The 5gδ level of NeLi¹²⁺ at R = 2.5 bohr

An electron in ℝ³ has H = −½Δ − 10/r_A − 3/r_B in atomic units, with A and B fixed 2.5 apart. In ξ = (r_A+r_B)/2.5 and η = (r_B−r_A)/2.5, 5gδ has axial angular momentum m = 2, no node in ξ and 2 nodes in η. We enclose the 5gδ eigenvalue E.

Bounds are rounded outwards (lower ones down, upper ones up). Gaps and percentages come from the printed numbers, unless stated otherwise.

At R = 0 the level is the 5g state of charge 13, at −169/50. 3dδ, 4fδ and 5gδ never cross, so at large R they end at −50/9 (n = 3 on A), −25/8 (n = 4 on A) and −2 (n = 5 on A), 5gδ with parabolic numbers n₁ = 0, n₂ = 2.

With E = −(8/25)p², 2r_Ar_B(H−E) splits into
X = −∂(ξ²−1)∂ + 4/(ξ²−1) + p²(ξ²−1) − 32.5ξ on ξ > 1 and Y = −∂(1−η²)∂ + 4/(1−η²) + p²(1−η²) − 17.5η on |η| < 1.
Let α be X's lowest eigenvalue, and β Y's third. Both grow with p, and they cancel at the p of 5gδ. So any p and λ with α ≥ λ ≥ −β prove E ≥ −(8/25)p², and the reverse inequalities prove the reverse.

For a lower bound take p = 3.24 and λ = −27.2, and put ν = 32.5/2p = 1625/324 and x = 6.48(ξ−1). Expand in Laguerre functions, f = x e^(−x/2) Σ cₖLₖ⁽²⁾(x), whose squared norms go as the binomials C(k+2,2). X is the diagonal 12.96(k+3/2) − ν(ν−1) − 32.5, plus D†D with D = x d/dx + x/2 − 1301/324, minus 12.96/(x+12.96). D†D is a sum of squares that link neighbouring k. The last term is −1 plus more squares, since f²x/(x+12.96) is the minimum of (f−d)² + xd²/12.96 over a second series d with coefficients dₖ. Dropping the squares that reach k ≥ 3 can only lower X + 27.2. It leaves a diagonal tail ≥ 31.8 and this form, exact in the proof and rounded here:
−6.999c₀² + 17.88c₁² + 113.5c₂² + (3.015c₀ + 3c₁)² + 3(2.015c₁ + 4c₂)² + (c₀ − d₀)² + 3(c₁ − d₁)² + 6(c₂ − d₂)² + 0.2315(d₀ − d₁)² + 0.9259(d₁ − d₂)².
Gaussian elimination, here and below on the exact form, gives the pivots 1.23 (d₀), 2.28 (c₀), 4.10 (d₁), 4.96 (c₁), 6.66 (d₂), 47.8 (c₂). Each negative one counts an eigenvalue under λ, and with no negative pivot, α ≥ −27.2.

On series Σ (2l+1)uₗPₗ⁽²⁾(η) of associated Legendre functions, Y − 27.2 has the form Σ C(l+2,4)[(2l+1)(l²+l−44.7)uₗ² + 17.5(l+3)(uₗ−uₗ₊₁)² + 10.4976(l+3)(l+4)(uₗ−uₗ₊₂)²/(2l+3)]. Dropping the squares that reach l ≥ 10 leaves a tail ≥ 65.3 and this symmetric 8×8 band matrix:
l | diagonal | to l+1 | to l+2 | pivot
2 | −61.01 | −87.5 | −44.99 | −61.0
3 | −287.1 | −525 | −244.9 | −162
4 | −125.4 | −1838 | −801.6 | 1220
5 | 3358 | −4900 | −2035 | 2665
6 | 18679 | −11025 | −4409 | 6181
7 | 65026 | −22050 | −8559 | 25414
8 | 164345 | −40425 | – | 118374
9 | 333015 | – | – | 307696
With 2 negative pivots, β ≥ 27.2 and E ≥ −(8/25)(3.24)² ≥ −3.360.

For an upper bound keep every square, but set the coefficients with k ≥ 3 or l ≥ 10 to zero, which can only raise α and β. At p = 3.22, λ = −27.3 and ν = 1625/322, X + 27.3 gives
−7.301c₀² + 16.74c₁² + 110.8c₂² + (3.047c₀ + 3c₁)² + 3(2.047c₁ + 4c₂)² + 6(1.047c₂)² + (c₀ − d₀)² + 3(c₁ − d₁)² + 6(c₂ − d₂)² + 0.2329(d₀ − d₁)² + 0.9317(d₁ − d₂)² + 2.329d₂²,
which is about −11 at (d₀, c₀, d₁, c₁, d₂, c₂) = (13, 18, −2, −5, 0, 1), so α < −27.3. Y − 27.3 gives Σ C(l+2,4)[(2l+1)(l²+l−44.8)uₗ² + 17.5(l+3)(uₗ−uₗ₊₁)² + 10.3684(l+3)(l+4)(uₗ−uₗ₊₂)²/(2l+3)]:
l | diagonal | to l+1 | to l+2 | pivot
2 | −62.06 | −87.5 | −44.44 | −62.1
3 | −293.6 | −525 | −241.9 | −170
4 | −149.3 | −1838 | −791.8 | 1138
5 | 3291 | −4900 | −2010 | 2411
6 | 18523 | −11025 | −4355 | 4400
7 | 64706 | −22050 | −8453 | 6347
8 | 179061 | −40425 | – | −48937
9 | 427000 | – | – | 583507
With 3 negative pivots, β < 27.3 and E < −3.317.

Keeping N Laguerre and L Legendre terms, and tuning p, gives these bounds on E. The spreads are the distances between the two bounds on α, and on β, at the true p.
N | L | α spread | β spread | lower | upper | gap/(−E) | time
0 | 0 | – | – | −11.4 | none | – | 6 ms
2 | 4 | 0.8 | 5 | −3.84 | −3.14 | 21% | 10 ms
3 | 6 | 0.007 | 0.8 | −3.43 | −3.32 | 3.3% | 9 ms
3 | 8 | 0.007 | 0.006 | −3.3321 | −3.3304 | 0.051% | 9 ms
4 | 10 | 7×10⁻⁸ | 1×10⁻⁵ | −3.3307629 | −3.3307611 | 5.4×10⁻⁵% | 9 ms
4 | 12 | 7×10⁻⁸ | 1×10⁻⁸ | −3.3307612486 | −3.3307612396 | 2.7×10⁻⁷% | 10 ms
The first row, with no squares, solves 6p + 16.25/p − 264.0625/p² = 31. With long cuts but one whole group of squares omitted, the bound is −6.23 without 17.5(1−η) (87% too low), −4.62 without p²(1−η²) (39% too low), −4.00 without D†D (20% too low) and −3.360 without the differences of the dₖ (0.88% too low).

Uncertified, the eigenfunctions of X and Y for 5gδ have ⟨ξ⟩ = 1.740, ⟨ξ²⟩ = 3.182, ⟨η⟩ = −0.077 and ⟨η²⟩ = 0.334. So ⟨1/r_A⟩ = (4/5)(1.740 − 0.077)/(3.182 − 0.334) = 0.467, ⟨1/r_B⟩ = (4/5)(1.740 + 0.077)/(3.182 − 0.334) = 0.510. Their unrounded values give ⟨−½Δ⟩ = 2.87 and, by the virial theorem, dE/dR = 0.18.

Changing the number of η nodes from 2, cuts that reach a gap of 0.01% before rounding give:
level | ξ, η nodes | p | N | L | E
3dδ | 0, 0 | 4.6 | 3 | 8 | [−6.7025, −6.7019]
4fδ | 0, 1 | 3.7 | 3 | 9 | [−4.4285, −4.4283]
5gδ | 0, 2 | 3.2 | 4 | 9 | [−3.3308, −3.3307]
6hδ | 0, 3 | 2.8 | 4 | 9 | [−2.4415, −2.4412]
7iδ | 0, 4 | 2.4 | 5 | 10 | [−1.7841, −1.7840]